Rydberg blockade on a 15-site patch of the maple-leaf lattice, at detuning Δ = 4

15 atoms sit on a triangular grid of spacing 1 (dots are empty):
 .   .   .   1   .   .
   .   .   2   3   .   .
 .   .   .   4   5   .
   .   .   6   7   8   9
10  11  12  13   .  14
   .   .  15   .   .   .
A radius of 1.3 blockades 24 pairs: 1–2, 1–3, 2–3, 2–4, 3–4, 3–5, 4–5, 4–6, 4–7, 5–7, 5–8, 6–7, 6–12, 6–13, 7–8, 7–13, 8–9, 8–14, 9–14, 10–11, 11–12, 12–13, 12–15, 13–15. No such pair may be doubly excited. In units of half the Rabi frequency, H = −Σ σˣᵢ − Δk on the allowed configurations, where k counts excited atoms and Δ = 4. Bound the lowest energy E₀.

Bounds, including those on Hψ/ψ, ⟨k⟩ and the cliques' levels, are rounded outwards (lower ones down, upper ones up). Widths come from the printed bounds.

Keeping the blockade only inside the cliques {1,2,3}, {4,5,7}, {6}, {8,9,14}, {10,11}, {12,13,15} enlarges the space, which can only lower the energy. Each clique is then a superatom whose drive grows as √size, with lowest level −(4 + √(16 + 4×3))/2 > −4.646, −(4 + √(16 + 4×2))/2 > −4.45 and −(4 + √(16 + 4×1))/2 > −4.237, so E₀ ≥ −4×4.646 − 4.45 − 4.237 = −27.271.

Off-diagonal elements are ≤ 0, so E₀ ≥ min Hψ/ψ for any ψ > 0 (Barta). The N(k) configurations with k excitations leave at most F(k) atoms free to be excited. Take ψ = 1.75ᵏ. Then Hψ/ψ (last column) is lowest for an excited set that leaves the most free:
k | N | such a set | its free atoms | F | −k/1.75 − 4k − 1.75F ≥
0 | 1 | {} | {1…15} | 15 | −26.25
1 | 15 | {10} | {1…9,12,13,14,15} | 13 | −27.33
2 | 81 | {1,10} | {4…9,12,13,14,15} | 10 | −26.65
3 | 197 | {1,9,10} | {4,5,6,7,12,13,15} | 7 | −25.97
4 | 216 | {1,5,6,15} | {9,10,11,14} | 4 | −25.29
5 | 91 | {1,5,6,9,15} | {10,11} | 2 | −26.36
6 | 8 | {1,5,6,9,10,15} | {} | 0 | −27.43
So this ψ gives E₀ ≥ −27.43. From above, ψ = 6.4ᵏ weights the rows by N×40.96ᵏ, mostly k = 4 (1.24%), k = 5 (21.46%) and k = 6 (77.27%). The unrounded weights give ⟨k⟩ ≥ 5.759, so E₀ ≤ −(4 + 2/6.4)⟨k⟩ ≤ −24.83.

Now let ψ be any function of k. Barta gives E₀ ≥ −26.73 if every ratio r(k) = ψ(k+1)/ψ(k) has F(k)r(k) ≤ 26.73 − 4k − k/r(k−1). Rounding each down:
  r(0) = 26.73/15 → 1.782
  r(1) = (26.73 − 4 − 1/1.782)/13 → 1.705
  r(2) = (26.73 − 8 − 2/1.705)/10 → 1.755
  r(3) = (26.73 − 12 − 3/1.755)/7 → 1.86
  r(4) = (26.73 − 16 − 4/1.86)/4 → 2.144
  r(5) = (26.73 − 20 − 5/2.144)/2 → 2.198
and finally 26.73 − 24 − 6/2.198 ≈ 0.00025 ≥ 0. This is a tridiagonal eigenproblem with squared off-diagonals (k+1)F(k) = 15, 26, 30, 28, 20, 12. Rayleigh's upper bound replaces F(k) by its mean (k+1)N(k+1)/N(k), giving 15, 2²×81/15 ≈ 21.6, 3²×197/81 ≈ 21.9, 4²×216/197 ≈ 17.5, 5²×91/216 ≈ 10.5, 6²×8/91 ≈ 3.16.

Or each excited atom brings its own factor:
atoms | neighbours | factor | true occupation ≈
10 | 10: {11} | 2.22 | 0.45
1 | 1: {2,3} | 2.22 | 0.45
9, 14 | 9: {8,14} | 2.22 | 0.45
11 | 11: {10,12} | 2.22 | 0.45
15 | 15: {12,13} | 3.2 | 0.95
2 | 2: {1,3,4} | 2.22 | 0.45
3 | 3: {1,2,4,5} | 0.56 | 0.0002
5 | 5: {3,4,7,8} | 3.2 | 0.95
6 | 6: {4,7,12,13} | 3.2 | 0.95
8 | 8: {5,7,9,14} | 0.56 | 0.0002
12 | 12: {6,11,13,15} | 0.56 | 0.0001
13 | 13: {6,7,12,15} | 0.56 | 0.0002
4 | 4: {2,3,5,6,7} | 0.56 | 0.0001
7 | 7: {4,5,6,8,13} | 0.56 | 0.0002
Of the 609 configurations, none is worse than the first of these three:
  {10} excited, {1…9,12,13,14,15} free: −4 − 1/2.22 − 4×2.22 − 6×0.56 − 3×3.2 ≥ −26.291
  {2,5,6,9,11,15} excited, none free: −24 − 3/2.22 − 3/3.2 ≥ −26.289
  {2,5,6,9,10,15} excited, none free: −24 − 3/2.22 − 3/3.2 ≥ −26.289
So E₀ ≥ −26.291, against −27.43 with one factor.

Barta's and Rayleigh's bounds, each optimized separately, with parameters counted after symmetry and widths relative to the 2.06084 that driving provably gains below −24:
  ψ(k), from the two tridiagonal eigenvalues (6 parameters): [−26.7289, −24.9086], 88%
  a factor per excited atom (14 parameters): [−26.2863, −26.0607], 11%
  × a function of k (19 parameters): [−26.1418, −26.0607], 3.9%
  × a factor per free atom (29 parameters, 0.5 s): [−26.0626, −26.0608], 0.087%
  × pair factors at distance 2 in the blockade graph (46 parameters, 0.9 s): [−26.06138, −26.06084], 0.026%
  eigenvector (all 609 configurations): [−26.06085, −26.06084]

Eigenvectors also give E₀ ≥ −24.6761 at Δ = 3.75 and −27.4566 at 4.25. By concavity in Δ, the ground state's ⟨k⟩ lies between 4(26.06084 − 24.6761) = 5.53896 and 4(27.4566 − 26.06084) = 5.58304. So a measurement finds one of the 8 maximum independent sets with probability ≥ ⟨k⟩ − 5 ≥ 0.53896 (numerically 0.63).